A particle in a convex hexagon

The vertices are A(1, 0), B(4, 1), C(3, 3), D(1, 4), E(0, 2) and F(0, 1). Bound the lowest eigenvalue λ of the continuum −∇² with hard walls.

Bounds are rounded outwards (lower ones down, upper ones up), and mean energies are rounded up. Gaps and errors come from the printed bounds.

Each side has a linear function d that vanishes on it, and a point's distance from it is d/|∇d|.

side | function | length | value at (2, 2) | length/distance
AB | d₁ = 3y + 1 − x | √10 | 5 | 2
BC | d₂ = 9 − 2x − y | √5 | 3 | 5/3
CD | d₃ = 9 − x − 2y | √5 | 3 | 5/3
DE | d₄ = 2x + 2 − y | √5 | 4 | 5/4
EF | d₅ = x | 1 | 2 | 1/2
FA | d₆ = x + y − 1 | √2 | 3 | 2/3

The area is S = 10, the perimeter P = 12.285, and the last column adds up to Q = 7.7500. As d₁ + d₃ + d₄ = 12, the inradius is R ≤ 12/(√10 + √5 + √5) ≤ 1.572. With j = 2.4048255… the first zero of J₀, the classical inequalities for convex regions give:

name | inequality | bound
Hersch | λ ≥ (π/2R)² | 0.9984
Makai | λ ≥ (πP/4S)² | 0.9309
Faber–Krahn | λ ≥ πj²/S | 1.816
Pólya–Szegő | λ ≤ j²Q/2S | 2.241
Pólya | λ ≤ (πP/2S)² | 3.724

Next, |∇ψ|² = (1/5)(∂xψ − 2∂yψ)² + (1/5)(2∂xψ + ∂yψ)². The longest chords in these directions are (12/7)×(1, −2) (between D and (19/7, 4/7)) and (8/5)×(2, 1) (between F and (16/5, 13/5)). On a chord t×v, the squared derivative along v costs at least π²/t², so λ ≥ π²(49/720 + 5/64) ≥ 1.442.

Barta's bound is the infimum of −∇²φ/φ for a positive φ. With φ = d₁^0.8 d₂^0.55 d₃^0.45 d₄^0.85 d₆^0.35 that ratio is

1.6/d₁² + 1.2375/d₂² + 1.2375/d₃² + 0.6375/d₄² + 0.455/d₆² + 0.88/(d₁d₂) + 3.6/(d₁d₃) + 6.8/(d₁d₄) − 1.12/(d₁d₆) − 1.98/(d₂d₃) + 2.805/(d₂d₄) + 1.155/(d₂d₆) + 0.945/(d₃d₆) − 0.595/(d₄d₆).

Exact Bernstein coefficients on 14 triangles show it to be at least 1.15. At (1.7, 1.9), where d = (5, 3.7, 3.5, 3.5, 1.7, 2.6), it is 1.153. This bound is below Faber–Krahn's.

Crouzeix–Raviart elements prove λ₂ ≥ 4.66, so Temple's bound is mean − variance/(4.66 − mean). The trial states are d₁d₂d₃d₄d₅d₆ times a polynomial. The mean energy and variance below belong to the polynomial that is best for Temple, and Rayleigh's upper bound has its own.

degree | terms | mean | variance | Temple | Rayleigh | gap/Rayleigh | time
0 | 1 | 2.289 | 2.3187 | 1.311 | 2.289 | 43% | 6 ms
1 | 3 | 2.102 | 1.553 | 1.494 | 2.064 | 28% | 7 ms
2 | 6 | 2.265 | 1.67 | 1.567 | 2.003 | 22% | 8 ms
4 | 15 | 2.379 | 1.582 | 1.685 | 1.963 | 14% | 10 ms
6 | 28 | 2.339 | 1.404 | 1.734 | 1.951 | 11% | 20 ms
8 | 45 | 2.302 | 1.268 | 1.764 | 1.9466 | 9.4% | 40 ms

Lehmann–Goerisch with 641 quintic finite-element functions gives 1.943529 ≤ λ ≤ 1.943532. Measured from the latter, Temple's error at degree 8 is about 59 times Rayleigh's. At E, with 153.4°, ψ grows as r^1.17, but these polynomials as r².